H in a harmonic well, m = 2, odd in z: a moment bootstrap for the energy, and which identities to add

An electron moves at distance r from a charge 1 fixed at the origin, and at distance ρ from the z axis. A harmonic trap centred on the origin has frequency 0.01 along z and 0 across. E is the lowest level with angular momentum 2 about the z axis that is odd in z. In atomic units
  H = −∇²/2 + V, with V = z²/20000 − 1/r.
A large variational calculation gives E ≈ −0.0264860 (computed), and the continuum for this symmetry starts at 0.015. The task is to prove a lower bound without a basis set.

The configurations are 0 ≤ ρ ≤ r, and V = −1/r + r²/20000 − ρ²/20000. The lowest state is unique and has no nodes beyond those that its symmetry forces, so it is χ times a function of r and ρ, where χ = (x + iy)²z. As ∇²χ = 0, ∇²(χf) = χΔf, where Δf = ∇²f + 2∇χ·∇f/χ. Then
  |∇r|² = 1, |∇ρ|² = 1, ∇r·∇ρ = ρ/r, Δr = 8/r, Δρ = 5/ρ.

Let ψ be the lowest state, ⟨X⟩ the mean of X with weight |ψ|², and g = ∇ ln(ψ/χ). For any function f, ⟨f(H − E)⟩ = 0, which after integrating by parts reads
  ⟨f|g|²/2 + f(V − E) − Δf/4⟩ = 0.
For any vector field Y, integrating by parts gives
  ⟨Y·g + div Y/2⟩ = 0,
where div includes the weight |χ|², so that div(h∇v) = ∇h·∇v + hΔv. Here Y and ∇f must stay bounded near the charges, have no jumps, and grow at most like a power, so that no boundary term is left. The bootstrap keeps a few of these identities, forgets that they come from a wave function, and allows any probability distribution of the configuration and of g that satisfies them. The bound is the lowest energy of any allowed distribution. An identity that this distribution already satisfies can't improve it alone. One that it violates may not either, if other distributions tie with it. To prove a bound, add the identities with multipliers, so that f and Y become sums, and κ multiplies the virial theorem, ⟨|g|²/2 − V′/2⟩ = 0, where V′ is the derivative of V with respect to a dilation, which multiplies each term by its degree in length. Completing the square in g gives
  ⟨f(V − E) − κV′/2 − Δf/4 + div Y/2 − |Y|²/(2(f + κ))⟩ ≤ 0, provided that f ≥ 0 and f + κ ≥ 0.
So if the function in these brackets is nowhere negative with E₀ in place of E, then (E − E₀)⟨f⟩ ≥ 0, and E ≥ E₀. “Proved” means that this was verified rigorously for all configurations by Bernstein subdivision. Proved bounds are rounded down, and the gaps and their percentages come from the bounds and E as printed. Limits are for ε → 0⁺, and a vanishing probability can still add to a mean that is large there. The distributions are rounded, so they meet even the kept identities only to within about 3% of their terms.

Each round scans a list of 17 simple identities for single additions, taking each f with its matching Y. It also looks for groups, by adding all the identities up to some degree and, if they gain, dropping the least useful in turn. It sets aside additions that gain too little, are numerically doubtful, or would bring more than 6 new identities or 17 in all. Of the rest it keeps the one with the largest estimate of ln(old gap/new gap)/(n + 1), even if another has a better bound. Here n is the number of identities added, and the gap is to the computed E. Any other additions shown are picked afterwards, and only if their bounds are worse and don't nearly tie. The tests on the distributions also come afterwards, and play no part in the choice.

Start with (1) and (2):
  (1) f = 1: ⟨|g|²⟩/2 − ⟨1/r⟩ + ⟨r²⟩/20000 − ⟨ρ²⟩/20000 − E = 0.
  (2) Y = ∇r: ⟨∇r·g⟩ + 4⟨1/r⟩ = 0.
With f = 1 and Y = 0.25∇r, E ≥ −0.0313 is proved, which leaves a gap of 0.0048 to the computed E.

Round 1. Some of the candidate identities:
  (3) Y = ρ∇ρ: ⟨ρ∇ρ·g⟩ + 3 = 0.
  (4) f = r: ⟨r|g|²⟩/2 − 2⟨1/r⟩ − 1 + ⟨r³⟩/20000 − ⟨rρ²⟩/20000 − E⟨r⟩ = 0.
  (5) The virial theorem, from ⟨[H, G]⟩ = 0 for the generator G of dilations: ⟨|g|²⟩/2 − ⟨1/r⟩/2 − ⟨r²⟩/20000 + ⟨ρ²⟩/20000 = 0.
  (6) f = ρ²: ⟨ρ²|g|²⟩/2 − 3 − ⟨ρ²/r⟩ + ⟨r²ρ²⟩/20000 − ⟨ρ⁴⟩/20000 − E⟨ρ²⟩ = 0.
  (7) Y = ρ²∇r: ⟨ρ²∇r·g⟩ + 5⟨ρ²/r⟩ = 0.
  (8) Y = r∇r: ⟨r∇r·g⟩ + 9/2 = 0.
Adding identities to those kept so far would give (computed):
  (5): no gain (meaning under about 1% of what is left to gain)
  (6) and (7): E ≥ −0.0300
  (3), (4) and (8): E ≥ −0.0281
Keep (3), (4) and (8). Leaving one of them out would give, for example (computed):
  (3) and (4) alone: E ≥ −0.0301
  (4) and (8) alone: no gain
With f = 1 + 0.0008r and Y = (0.261 + 0.0023r)∇r − 0.0024ρ∇ρ, E ≥ −0.02816 is proved, which leaves a gap of 0.0017.

Round 2. Some of the candidate identities:
  (9) f = r²: ⟨r²|g|²⟩/2 − 9/2 − ⟨r⟩ + ⟨r⁴⟩/20000 − ⟨r²ρ²⟩/20000 − E⟨r²⟩ = 0.
  (10) Y = r²∇r: ⟨r²∇r·g⟩ + 5⟨r⟩ = 0.
Adding identities to those kept so far would give (computed):
  (9) and (10): E ≥ −0.02693
  (5): no gain
  (6) and (7): E ≥ −0.02773
Keep (9) and (10). Leaving one of them out would give, for example (computed):
  (9) alone: E ≥ −0.02756
With f = 1 − 0.0485r + 0.000862r² and Y = (0.2287 − 0.0095r + 0.0002r²)∇r − 0.001325ρ∇ρ, E ≥ −0.02695 is proved, which leaves a gap of 0.00046.

Round 3. Some of the candidate identities:
  (11) f = r³: ⟨r³|g|²⟩/2 − 15⟨r⟩/2 − ⟨r²⟩ + ⟨r⁵⟩/20000 − ⟨r³ρ²⟩/20000 − E⟨r³⟩ = 0.
  (12) Y = r³∇r: ⟨r³∇r·g⟩ + 11⟨r²⟩/2 = 0.
  (13) Y = rρ∇ρ: ⟨rρ∇ρ·g⟩ + 3⟨r⟩ + ⟨ρ²/r⟩/2 = 0.
Adding identities to those kept so far would give (computed):
  (11) and (12): E ≥ −0.02692
  (5): E ≥ −0.02677
  (6) and (7): E ≥ −0.02656
  (13): E ≥ −0.02651
Keep (13). With f = 1 + 0.00922r + 0.000131r² and Y = (0.25469 + 0.00373r + 0.00023r²)∇r + (−0.0003796ρ − 0.0002rρ)∇ρ, E ≥ −0.026508 is proved, which leaves a gap of 0.000022.
The allowed distribution with the lowest energy is about this one (computed), which no wave function has:
  probability 0.436 at r = 13.9, ρ = 13.9 (perpendicular to the axis), with g = −0.304∇r + 0.038∇ρ
  probability 0.2 at r = 9, ρ = 0 (along the axis), with g = −0.281∇r
  probability 0.14 at r = 22.6, ρ = 22.6 (perpendicular to the axis), with g = −0.358∇r + 0.087∇ρ
  probability 0.12 at r = 21.5, ρ = 16.8 (at 51° to the axis), with g = −0.35∇r + 0.062∇ρ
  probability 0.089 at r = 21.6, ρ = 9.9 (at 27° to the axis), with g = −0.351∇r + 0.037∇ρ
  probability 0.015 at r = 22, ρ = 6 (at 16° to the axis), with g = −0.354∇r + 0.023∇ρ

Round 4. Some of the candidate identities, tested on this distribution with E = −0.026508:
  (5) as above.
    Here the left side is 0.0399 − 0.0351 − 0.0138 + 0.0099 ≈ 0.0009.
  (7) as above.
    Here the left side is −55.1 + 56.1 ≈ 1.0.
Adding identities to those kept so far would give (computed):
  (5): E ≥ −0.0264911
  (7): no gain
Keep (5). With f = 1 + 0.011136r + 0.000093r², Y = (0.261009 + 0.004154r + 0.000224r²)∇r + (−0.0003489ρ − 0.000203rρ)∇ρ and κ = 0.043, E ≥ −0.0264912 is proved, which leaves a gap of 0.0000052.
The allowed distribution with the lowest energy is about this one (computed), which no wave function has:
  probability 0.409 at r = 20.8, ρ = 20.8 (perpendicular to the axis), with g = −0.338∇r + 0.072∇ρ
  probability 0.3 at r = 10, ρ = 10 (perpendicular to the axis), with g = −0.279∇r + 0.02∇ρ
  probability 0.22 at r = 13.3, ρ = 0.4 (at 2° to the axis), with g = −0.295∇r + 0.001∇ρ
  probability 0.071 at r = 24, ρ = 1 (at 2° to the axis), with g = −0.359∇r + 0.0038∇ρ

Round 5. Some of the candidate identities, tested on this distribution with E = −0.0264912:
  (6) as above.
    Here the left side is 7.3 − 3.0 − 11.5 + 4.0 − 4.0 + 5.5 ≈ −1.7.
  (7) as above.
    Here the left side is −54.9 + 57.6 ≈ 2.7.
  (11) as above.
    Here the left side is 226 − 121 − 287 + 114 − 81 + 145 ≈ −4.
  (12) as above.
    Here the left side is −1560 + 1580 ≈ 20.
  (14) Y = ρ³∇ρ: ⟨ρ³∇ρ·g⟩ + 4⟨ρ²⟩ = 0.
    Here the left side is −1060 + 830 ≈ −230.
  (15) Y = r²ρ∇ρ: ⟨r²ρ∇ρ·g⟩ + 3⟨r²⟩ + ⟨ρ²⟩ = 0.
    Here the left side is −1060 + 860 + 210 ≈ 10.
Adding identities to those kept so far would give (computed):
  (6) and (7): E ≥ −0.0264905
  (11) and (12): no gain
  (7): E ≥ −0.0264910
  (6), (7), (11), (14) and (15): E ≥ −0.0264869
Keep (6), (7), (11), (14) and (15). Leaving one of them out would give, for example (computed):
  (6), (7), (11) and (15) alone: E ≥ −0.0264905
  (6), (7), (11) and (14) alone: E ≥ −0.0264903
With f = 1 + 0.01067r + 0.0001098r² − 0.0000704ρ², Y = (0.2603492 + 0.004616r + 0.0002217r² − 0.000063ρ²)∇r + (−0.00124602ρ − 0.00015rρ + 0.00000032r²ρ − 0.00000032ρ³)∇ρ and κ = 0.04, E ≥ −0.02648694 is proved, which leaves a gap of 0.00000094.
One more round was tried, but did not end in a better proved bound.

With 14 identities, the gap is 0.020% of the first one, and 0.0023% of the binding energy.